Delsarte–Yudin bounds for 60 particles on the sphere S² with the harmonic contact repulsion max(0, 1 − r/1.4)²

N = 60 classical particles lie on the unit sphere in ℝ³, and r is the chord between two. The energy E sums max(0, 1 − r/1.4)² over all 1770 pairs, and E₀ is its minimum. Particles may coincide.

Bounds are rounded outwards (lower ones down, upper ones up). Gaps and the slack on the trial come from the printed bounds, and shares of the slack are rounded so that they add up.

Write max(0, 1 − r/1.4)² as f(t), with t = x·y = 1 − r²/2. The zonal polynomials of S² are P₁ = t, P₂ = (3t² − 1)/2, P₃ = (5t³ − 3t)/2, P₄ = (35t⁴ − 30t² + 3)/8, P₅ = (63t⁵ − 70t³ + 15t)/8, … By the addition theorem, each structure factor S_k = 1 + (1/30) Σ_pairs P_k(t) is a sum of squares. For h = Σ c_k P_k,
E = 1800 c₀ − 30 h(1) + Σ_pairs (f − h) + 30 Σ_(k≥1) c_k S_k,
so E₀ ≥ 1800 c₀ − 30 h(1) if h ≤ f and c₁, c₂, … ≥ 0. Numerically f = 0.0817 + 0.197 P₁ + 0.210 P₂ + 0.149 P₃ + 0.0793 P₄ + 0.0427 P₅ + 0.0331 P₆ + 0.0286 P₇ + 0.0208 P₈ + … No coefficient with 1 ≤ k ≤ 20 is below −10⁻⁵.

Linear programs find h, and interval arithmetic proves h ≤ f. The dual optimum (uncertified) gives a particle w partners at each contact point t, and its first negative S_k shows the least degree worth trying next. Up to degree 1 nothing beats h = 0 noticeably.
degree | t (w) with w ≥ 0.01 | f(t) | lower bound | next S_k ≤ −0.002 (k ≤ 30) | seconds
2 | −1 (14.7), 0.31 (44.3) | 0, 0.026 | 34.4 | S₃ = −31 | 0.06
3 | −0.585 (29.5), 0.549 (29.5) | 0, 0.103 | 91.8 | S₄ = −21 | 0.04
4 | −1 (6.3), −0.338 (27.3), 0.103 (4.5), 0.673 (20.9) | 0, 0, 0.002, 0.178 | 112.44 | S₅ = −20 | 0.05
5 | −0.906 (6.4), −0.578 (14.8), 0.09 (23), 0.765 (14.7) | 0, 0, 0.001, 0.26 | 115.96 | S₆ = −7.7 | 0.05
7 | −0.865 (10.2), −0.356 (19.1), 0.308 (19.1), 0.822 (10.6) | 0, 0, 0.026, 0.329 | 119.22 | S₈ = −14 | 0.08
9 | −1 (1.7), −0.802 (9.6), −0.394 (14.3), 0.106 (15), 0.563 (11.9), 0.873 (6.6) | 0, 0, 0, 0.002, 0.11, 0.41 | 120.863 | S₁₁ = −11 | 0.07
12 | −1 (0.79), …, 0.111 (12.3), 0.483 (9.5), 0.717 (5.1), 0.888 (5) | 0, …, 0.002, 0.075, 0.214, 0.438 | 121.211 | S₁₅ = −8.8 | 0.07
30 | −0.966 (2.4), …, 0.455 (5.1), 0.6 (5.4), 0.747 (3), 0.888 (5) | 0, …, 0.065, 0.13, 0.242, 0.438 | 121.3097 | – | 0.2

The best of 300 descents has, numerically, the point group C2, 30 kinds of site and the Delaunay coordinations 5 (×22), 6 (×28), 7 (×10), with t from −1 to 0.914. Its S_k start 2.9×10⁻⁶, 5.2×10⁻⁶, 2.2×10⁻⁵, 0.00029, 0.00024, 0.0020, 0.0038, 0.0049. Its verified energy gives 121.3097 ≤ E₀ ≤ 121.3921. Random positions average 144.55, so the correlation energy (the amount that the upper bound saves) is 23.16. Relative to the correlation energy, the gap is 376% at degree 2, 128% at 3, 39% at 4, 23% at 5, 9.4% at 7, 2.3% at 9, 0.78% at 12 and 0.36% at 30.

A short certificate is exactly
h = 0.079599 + 0.19173 P₁ + 0.20255 P₂ + 0.13829 P₃ + 0.06662 P₄ + 0.02902 P₅ + 0.01892 P₆ + 0.0138 P₇ + 0.00621 P₈ + 0.00106 P₉,
with h ≤ f proved on 28 subintervals. It has h(1) = 0.747799 against f(1) = 1, so E₀ ≥ 120.844. Its slack on the trial is 0.548. From unrounded values, the S_k supply 1.1% of that. The table shares out the rest, assigning the trial's pairs to the nearest local minimum of f − h.
t | P₁, P₂, P₃, P₄, P₅, P₆, P₇, P₈, P₉ | f | h | pairs | share of slack
−1 | −1, 1, −1, 1, −1, 1, −1, 1, −1 | 0 | −0.000001 | 90 | 1.3%
−0.803 | −0.803, 0.467, −0.09, −0.224, 0.396, −0.396, 0.251, −0.032, −0.175 | 0 | −0.000012 | 300 | 3.7%
−0.393 | −0.393, −0.268, 0.438, −0.1, −0.28, 0.285, 0.032, −0.273, 0.174 | 0 | −0.000010 | 401 | 15.0%
0.106 | 0.106, −0.483, −0.156, 0.333, 0.188, −0.241, −0.209, 0.17, 0.22 | 0.002015 | 0.002003 | 422 | 33.8%
0.563 | 0.563, −0.025, −0.398, −0.374, −0.06, 0.249, 0.313, 0.112, −0.159 | 0.110376 | 0.110363 | 350 | 21.0%
0.873 | 0.873, 0.643, 0.354, 0.058, −0.192, −0.355, −0.412, −0.363, −0.233 | 0.409615 | 0.409606 | 207 | 24.1%

The same h gives E₀ ≥ 0.0397995N² − 0.3738995N for every N.
N | lower | upper
58 | 112.199 | 112.673
59 | 116.481 | 116.986
60 | 120.844 | 121.3921
61 | 125.286 | 125.883
62 | 129.807 | 130.444